The minimal polynomial of an Ising model with transverse fields on some sites on an open chain of three sites

Each site has a spin ½ with Pauli matrices X, Y, Z, and a string is a product of these. Without writing a matrix, find the lowest eigenvalue E₀ of
  (a) H = −Z₁Z₂ − Z₂Z₃ − X₁
  (b) H = 3Z₁Z₂ + 3Z₂Z₃ − X₂ − 3X₃
  (c) H = 4Z₁Z₂ + 4Z₂Z₃ − 2X₂ − X₃
  (d) H = 4Z₁Z₂ + 2Z₂Z₃ − 4X₂ − 3X₃

Bounds are rounded outwards (lower ones down, upper ones up). Percentages come from the rounded numbers as printed, and are rounded up.

(a) In H², only commuting pairs leave cross terms:
  2(−Z₁Z₂)(−Z₂Z₃) = 2Z₁Z₃
  2(−Z₂Z₃)(−X₁) = 2X₁Z₂Z₃
Multiplying on,
  H² = 3 + 2Z₁Z₃ + 2X₁Z₂Z₃
  H³ = −5Z₁Z₂ − 7Z₂Z₃ − 5X₁
  H⁴ = 17 + 12Z₁Z₃ + 12X₁Z₂Z₃

Try H⁴ = a + bH + cH² + dH³. Four of the coefficients require
  Z₁Z₃: 2c = 12
  constant: a + 3c = 17
  Z₁Z₂: −b − 5d = 0
  Z₂Z₃: −b − 7d = 0
The only solution is a = −1, b = 0, c = 6, d = 0, and it fits every string. No lower degree works, so the eigenvalues are exactly the roots of x⁴ − 6x² + 1 = (x² − 2x − 1)(x² + 2x − 1). The factor x² + 2x − 1 first vanishes at −1 − √2 ≈ −2.41 and x² − 2x − 1 first vanishes at 1 − √2 ≈ −0.41. The lowest root is −1 − √2 ≈ −2.4142.

Dividing out that root leaves q(x) = x³ + (−1 − √2)x² + (−3 + 2√2)x − 1 + √2, with q(E₀) = −16 − 8√2, and the projector on the lowest level is
  q(H)/q(E₀) = (1/4)[1 + (√2/2)Z₁Z₂ + Z₂Z₃ + (√2/2)X₁ + (√2/2)Z₁Z₃ + (√2/2)X₁Z₂Z₃].
Its trace is 8·(1/4) = 2, the number of ground states, and each coefficient in the bracket is that string's mean over them. As a check, ⟨H⟩ = −√2/2 − 1 − √2/2 = −1 − √2.

(b) The cross terms are
  2(3Z₁Z₂)(3Z₂Z₃) = 18Z₁Z₃
  2(3Z₁Z₂)(−3X₃) = −18Z₁Z₂X₃
  2(−X₂)(−3X₃) = 6X₂X₃
Multiplying on,
  H² = 28 + 18Z₁Z₃ − 18Z₁Z₂X₃ + 6X₂X₃
  H³ = 192Z₁Z₂ + 138Z₂Z₃ − 46X₂ − 144X₃ − 18Z₁X₂Z₃ − 18Y₂Y₃
  H⁴ = 1468 + 1008Z₁Z₃ − 1008Z₁Z₂X₃ + 336X₂X₃

Try H⁴ = a + bH + cH² + dH³. Four of the coefficients require
  Z₁Z₃: 18c = 1008
  Z₁X₂Z₃: −18d = 0
  constant: a + 28c = 1468
  Z₁Z₂: 3b + 192d = 0
The only solution is a = −100, b = 0, c = 56, d = 0, which fits every string and gives x⁴ − 56x² + 100 = (x² − 6x − 10)(x² + 6x − 10). The factor x² + 6x − 10 first vanishes at −3 − √19 ≈ −7.36 and x² − 6x − 10 first vanishes at 3 − √19 ≈ −1.36. The lowest root is −3 − √19 ≈ −7.3589.

Now q(x) = x³ + (−3 − √19)x² + (−28 + 6√19)x − 30 + 10√19, with q(E₀) = −456 − 72√19, and
  q(H)/q(E₀) = (1/4)[1 + (−9/10 − 3√19/190)Z₁Z₂ − (3√19/19)Z₂Z₃ + (√19/19)X₂ + (1/10 + 27√19/190)X₃ + (3√19/19)Z₁Z₃ − (3√19/19)Z₁Z₂X₃ + (√19/19)X₂X₃ + (3/10 − 9√19/190)Z₁X₂Z₃ + (3/10 − 9√19/190)Y₂Y₃].
Its trace is 8·(1/4) = 2. As a check, ⟨H⟩ = 3·(−9/10 − 3√19/190) + 3·(−3√19/19) − √19/19 − 3·(1/10 + 27√19/190) = −3 − √19.

(c) The cross terms are
  2(4Z₁Z₂)(4Z₂Z₃) = 32Z₁Z₃
  2(4Z₁Z₂)(−X₃) = −8Z₁Z₂X₃
  2(−2X₂)(−X₃) = 4X₂X₃
Multiplying on,
  H² = 37 + 32Z₁Z₃ − 8Z₁Z₂X₃ + 4X₂X₃
  H³ = 284Z₁Z₂ + 276Z₂Z₃ − 78X₂ − 77X₃ − 64Z₁X₂Z₃ − 16Y₂Y₃
  H⁴ = 2473 + 2368Z₁Z₃ − 592Z₁Z₂X₃ + 296X₂X₃

Try H⁴ = a + bH + cH² + dH³. Four of the coefficients require
  Z₁Z₃: 32c = 2368
  Z₁X₂Z₃: −64d = 0
  constant: a + 37c = 2473
  Z₁Z₂: 4b + 284d = 0
The only solution is a = −265, b = 0, c = 74, d = 0, which fits every string and gives x⁴ − 74x² + 265. The largest x² is 37 + 4√69 ≈ 70.2265, so E₀ = −√(37 + 4√69).

For comparison, take these blocks side by side (unnormalized, with Z = 1 on ↑):
  7|↓↑⟩ + |↓↓⟩ on sites 1 and 2, with ⟨X₂⟩ = 7/25, ⟨Z₂⟩ = 24/25, ⟨Z₁Z₂⟩ = −24/25
  |↑⟩ + 7|↓⟩ on site 3, with ⟨X₃⟩ = 7/25, ⟨Z₃⟩ = −24/25
A term's mean is the product of its parts' means in the blocks. This gives ⟨H⟩ = 4·(−24/25) + 4·(24/25)·(−24/25) − 2·(7/25) − 7/25 = −8.3664. So −8.3802 ≤ E₀ ≤ −8.3801, and that state misses at most 0.17% of E₀.

(d) The cross terms are
  2(4Z₁Z₂)(2Z₂Z₃) = 16Z₁Z₃
  2(4Z₁Z₂)(−3X₃) = −24Z₁Z₂X₃
  2(−4X₂)(−3X₃) = 24X₂X₃
Multiplying on,
  H² = 45 + 16Z₁Z₃ − 24Z₁Z₂X₃ + 24X₂X₃
  H³ = 284Z₁Z₂ + 154Z₂Z₃ − 252X₂ − 327X₃ − 64Z₁X₂Z₃ − 48Y₂Y₃
  H⁴ = 3433 + 1440Z₁Z₃ − 2160Z₁Z₂X₃ + 2160X₂X₃

Try H⁴ = a + bH + cH² + dH³. Four of the coefficients require
  Z₁Z₃: 16c = 1440
  Z₁X₂Z₃: −64d = 0
  constant: a + 45c = 3433
  Z₁Z₂: 4b + 284d = 0
The only solution is a = −617, b = 0, c = 90, d = 0, which fits every string and gives x⁴ − 90x² + 617. The largest x² is 45 + 8√22 ≈ 82.5233, so E₀ = −√(45 + 8√22).

For comparison, take the state:
  |↑↑↑⟩ + |↑↑↓⟩ + 3|↑↓↑⟩ + 2|↑↓↓⟩ on sites 1, 2 and 3, with ⟨X₂⟩ = 2/3, ⟨X₃⟩ = 14/15, ⟨Z₁Z₂⟩ = −11/15, ⟨Z₂Z₃⟩ = −1/3
This gives ⟨H⟩ = 4·(−11/15) + 2·(−1/3) − 4·(2/3) − 3·(14/15) = −136/15 ≤ −9.0666. So −9.0843 ≤ E₀ ≤ −9.0842, and that state misses at most 0.20% of E₀.